Stretching zero-point energy of 3,3-dibromopropene

Consider the 8 bonds of 3,3-dibromopropene (SMILES C=CC(Br)Br), with the dihedral H–C–C–C near 0°, leaving out all other motion: 1 and 2 are C–Br (1.972 Å, a = 1.64 Å⁻¹); 3 is C–C (1.486 Å, a = 1.8 Å⁻¹); 4 is C–C (1.337 Å, a = 1.84 Å⁻¹); 5 is C–H (1.094 Å, a = 1.96 Å⁻¹); 6 is C–H (1.095 Å, a = 1.91 Å⁻¹); 7 is C–H (1.095 Å, a = 1.91 Å⁻¹); 8 is C–H (1.093 Å, a = 1.91 Å⁻¹). With Δrᵢ a bond's extension and aᵢ its Morse parameter, let xᵢ = aᵢΔrᵢ ∈ ℝ, pᵢ = −i∂/∂xᵢ and yᵢ = 1 − exp(−xᵢ). Wilson's kinetic matrix and B3LYP/def2-SVP force constants, rounded and without couplings under 0.4%, give symmetric matrices g and f. In cm⁻¹, H = p·gp + y·fy, with

p·gp = 4.35(p₁² + p₂²) + 9.1p₃² + 9.51p₄² + 69.7p₅² + 66.1(p₆² + p₇² + p₈²) − 2.6p₁p₂ − 2.9(p₁p₃ + p₂p₃) − 2.5(p₁p₅ + p₂p₅) − 5.1(p₃p₄ + p₄p₆ + p₄p₈) − 3.9p₃p₅ − 4.2p₃p₆ − 5.2p₄p₇ − 4.7p₇p₈,
y·fy = 21900(y₁² + y₂²) + 38300(y₃² + y₆²) + 73100y₄² + 36100y₅² + 38400y₇² + 38900y₈² + 6900y₁y₂ + 4900(y₁y₃ + y₂y₃) − 620(y₁y₄ + y₂y₄) + 450(y₁y₅ + y₂y₅) + 5300y₃y₄ + 510y₃y₅ + 910y₃y₆ + 970y₄y₆ + 1000y₄y₇ + 750y₄y₈.

Bound its lowest eigenvalue E. All claims are about this model, not about experiment.

Bounds, including any figure marked "at least", are rounded outwards (lower ones down, upper ones up); within lower bounds, ε and d·η/2 are rounded up, and the bonds' energies down. The percentages below come from the printed numbers.

Uncoupled, each bond would be a Morse oscillator with energy √(gᵢᵢfᵢᵢ) − gᵢᵢ/4, in all 2·307.563 + 588.089 + 831.398 + 1568.819 + 1574.585 + 1576.660 + 1586.999 = 8341.676. Since |2gᵢⱼpᵢpⱼ| ≤ ε(gᵢᵢpᵢ² + gⱼⱼpⱼ²) for ε = |gᵢⱼ|/√(gᵢᵢgⱼⱼ), and likewise for f, paying for the cross terms leaves the shares (0.398, 0.398, 0.099, 0.417, 0.778, 0.812, 0.86, 0.862) of the gᵢᵢ and (0.74, 0.74, 0.76, 0.905, 0.975, 0.978, 0.99, 0.992) of the fᵢᵢ. So E ≥ 2·167.07 + 161.71 + 511.21 + 1367.97 + 1404.48 + 1455.84 + 1468.56 = 6703.91, and with one quantum in bond 3 the next level is at least 7025.98.

Completing a square with any vector field F(x) gives p·gp ≥ div F − F·g⁻¹F. Take F = N(y − η) for a matrix N with diagonal d, so that div F = Σdᵢ(1 − yᵢ), and put η = f⁻¹d/2. What remains is a quadratic form, and

E ≥ tr N − d·η/2 whenever f − Nᵀg⁻¹N ⪰ 0.

For N = diag(177.6, 177.6, 309.4, 534.3, 1459.6, 1459.5, 1490.8, 1501.3) that matrix has the pivots 12700, 12700, 23700, 36800, 2940, 3120, 2970, 4.10, and E ≥ 7110.1 − 59.34. The choice N = √(gf) makes the matrix vanish. Its trace is half the sum of the harmonic frequencies 496.6, 645.7, 1099.1, 1667.1, 3146.7, 3173.5, 3187.9, 3254.1, which before their rounding is at least 8335.35. It has d = (290.40, 290.40, 567.65, 818.53, 1585.42, 1589.22, 1591.66, 1602.09) and η = (0.00501, 0.00501, 0.00603, 0.00504, 0.0219, 0.0206, 0.0207, 0.0205), whose unrounded values give d·η/2 ≤ 71.83.

From above, take the product of exp(−bᵢ(1 − mᵢ)xᵢ + bᵢyᵢ), with b = (70.95, 70.95, 64.88, 87.67, 22.76, 24.07, 24.1, 24.26) and means ⟨y⟩ = m = (0.00535, 0.00535, 0.00628, 0.00514, 0.0219, 0.0206, 0.0207, 0.0206). Its energy is 4135.29 (kinetic) + 4135.39 (variances) + 72.47 (m·fm). Ritz's method multiplies it by polynomials in y. Each distance below is to the best opposite bound, 8263.52 or 8263.83, relative to the anharmonic correction 71.83.

method | bound | distance | time
N diagonal | ≥ 7050.76 | 1690% | 30 ms
N on bonds that meet (32 entries) | ≥ 8240.2 | 33% | 70 ms
N full (64 entries) | ≥ 8263.52 | 0.43% | 30 ms
degree 0 (1 function) | ≤ 8343.2 | 111% | 60 ms
degree 2 (45 functions) | ≤ 8270.4 | 9.6% | 60 ms
degree 4 (495 functions) | ≤ 8264.37 | 1.2% | 90 ms
degree 6 (3003 functions) | ≤ 8263.83 | 0.43% | 400 ms

Temple's inequality cannot start, since 7025.98 is 1240 below the trial energy. So 8263.52 ≤ E ≤ 8263.83 for 3,3-dibromopropene, and the uncoupled value is too high by at least 77.

Forcing some entries of N to zero, and maximizing its trace again, shows what the 5 kinds of pair with the largest |NᵢⱼNⱼᵢ| are worth; the loss is the fall in the lower bound. Couplings are relative to the geometric mean of the diagonal, and the correlation of the y's is the Ritz state's.

pairs | bonds | in g | in f | correlation | loss
(3,4) | C–C, C–C | −0.274 | 0.050 | −0.167 | 150
(4,8) | C–C, C–H | −0.102 | 0.007 | −0.053 | 97
(4,6) | C–C, C–H | −0.102 | 0.009 | −0.054 | 100
(4,7) | C–C, C–H | −0.104 | 0.009 | −0.055 | 97
(1,3) (2,3) | C–Br, C–C | −0.230 | 0.085 | −0.152 | 120

For other masses, recalculate the full N, and the Ritz value at degree 6 with b and m adapted to the new g. A deuteron on bond 5 makes g₅₅ = 37.6 and 7846.84 ≤ E ≤ 7847.18. A deuteron on bond 6 makes g₆₆ = 35.61 and 7843.54 ≤ E ≤ 7843.87. A deuteron on bond 7 makes g₇₇ = 35.61 and 7844.69 ≤ E ≤ 7845.01. A deuteron on bond 8 makes g₈₈ = 35.61 and 7842.04 ≤ E ≤ 7842.36. In this model deuterium therefore prefers bond 8 (C–H), by at least 1.1 cm⁻¹.

Gaps and ratios use the printed bounds unless stated. Intermediate decimals and uncertified values are each rounded from full precision. The final lower bound is that of the full N, kept to eight decimals.